C–D stretches of methyl azide, deuterated, with 2 quanta

In methyl azide (SMILES CN=[N+]=[N-]), take 3 C–D bonds that share their C atom (with D in place of H), and no other motion. With Δrᵢ a bond's extension and Morse parameters a = (1.92, 1.97, 1.97) Å⁻¹, let xᵢ = aᵢΔrᵢ ∈ ℝ, pᵢ = −i∂/∂xᵢ and yᵢ = 1 − exp(−xᵢ). Masses, angles and B3LYP/def2-SVP force constants, rounded, give in cm⁻¹

H = 36p₁² + 37.9(p₂² + p₃²) − 3.35(p₁p₂ + p₁p₃) − 3.48p₂p₃ + 37300y₁² + 33300(y₂² + y₃²) + 360(y₁y₂ + y₁y₃) + 470y₂y₃.

With eigenvalues E₀ ≤ E₁ ≤ … counted by multiplicity, enclose the cluster E₄ to E₉, in which the bonds share 2 quanta. All claims are about this model, not about experiment.

Bounds, including derived ones and the highest Ritz value, are rounded outwards (lower ones down, upper ones up), and the fraction paid for each cross term is rounded up. Percentages come from the printed numbers.

Uncoupled, the Morse levels are 2317.585(v + ½) − 36(v + ½)² for bond 1 and 2246.838(v + ½) − 37.9(v + ½)² for bonds 2, 3. In products of those states the cluster's diagonal energies are 7797.9 for |200⟩; 7795.8 for |110⟩, |101⟩; 7645.2 for |020⟩, |002⟩; 7721.5 for |011⟩. Moving one quantum gives elements such as ⟨200|H|110⟩ = −60.3, ⟨110|H|101⟩ = −41.4, ⟨110|H|020⟩ = −60.1, ⟨110|H|011⟩ = −43.7 and ⟨020|H|011⟩ = −57.0; for harmonic bonds 1 and 2 with a single quantum it would be −1.675·30.89 + 180/30.89 = −45.9, where 30.89 is the geometric mean of √(37300/36) and √(33300/37.9). The eigenvalues of this block are the usual local-mode estimate, and are not bounds.

To count levels, pay for each cross term out of its two squares (2|ab| ≤ a² + b²). That leaves 0.908 of the pᵢ² terms and (0.988, 0.986, 0.986) of the yᵢ² terms, so H is at least a sum of Morse oscillators with levels 2195.114(v + ½) − 32.688(v + ½)² for bond 1 and 2125.950(v + ½) − 34.4132(v + ½)² for bonds 2, 3. It gives E₄ ≥ 7243.5, which is 300 too low. But it has just 10 states with at most 2 quanta, and the lowest of the others, |003⟩, proves E₁₀ ≥ 9163.

That is 1287 above the highest Ritz value in those 10 products, 7876.21, so Temple's inequality, with that Ritz vector's variance, gives E₉ ≥ 7863.12. For the other levels it would divide by spacings inside the cluster. Lehmann's method needs only the outer gap: if (H − λ)(H − 9163) is negative on a j-dimensional space, then E_(10−j) > λ. The table gives the distance between Lehmann's and Ritz's bounds before rounding, for three levels and for the widest in the cluster, which is also given relative to the cluster's spread of 329.

quanta in the basis | functions | E₀ | E₄ | E₉ | widest | widest/spread | time
≤ 2 | 10 | 0.12 | 23 | 13 | 23 | 7.0% | 50 ms
≤ 4 | 35 | 0.00093 | 2.7 | 1.1 | 2.7 | 0.82% | 70 ms
≤ 6 | 84 | 1.1×10⁻⁵ | 0.028 | 0.018 | 0.028 | 0.0085% | 100 ms
≤ 8 | 165 | 4.1×10⁻⁷ | 0.00056 | 0.00033 | 0.00056 | 0.00017% | 500 ms

The best enclosures are 3375.76039 ≤ E₀ ≤ 3375.76040 and the following. The last column is the Ritz state's weight on products with all quanta in one bond, uncertified.

level | enclosure | block's eigenvalue | which is | weight
E₄ | [7543.61938, 7543.61995] | 7551.60 | too high | 0.55
E₅ | [7623.42657, 7623.42705] | 7629.21 | too high | 0.92
E₆ | [7710.85264, 7710.85310] | 7717.00 | too high | 0.62
E₇ | [7769.29343, 7769.29381] | 7773.21 | too high | 0.30
E₈ | [7850.78084, 7850.78117] | 7854.65 | too high | 0.08
E₉ | [7872.31352, 7872.31385] | 7875.84 | too high | 0.52

The same calculation encloses the lower clusters. The lowest 3 levels of a cluster span [171.69, 171.70] with 1 quantum and [167.23, 167.24] with 2. So for these C–D bonds the span provably shrinks from 1 to 2 quanta.

Gaps and ratios use the printed bounds unless stated. Intermediate decimals and uncertified values are each rounded from full precision.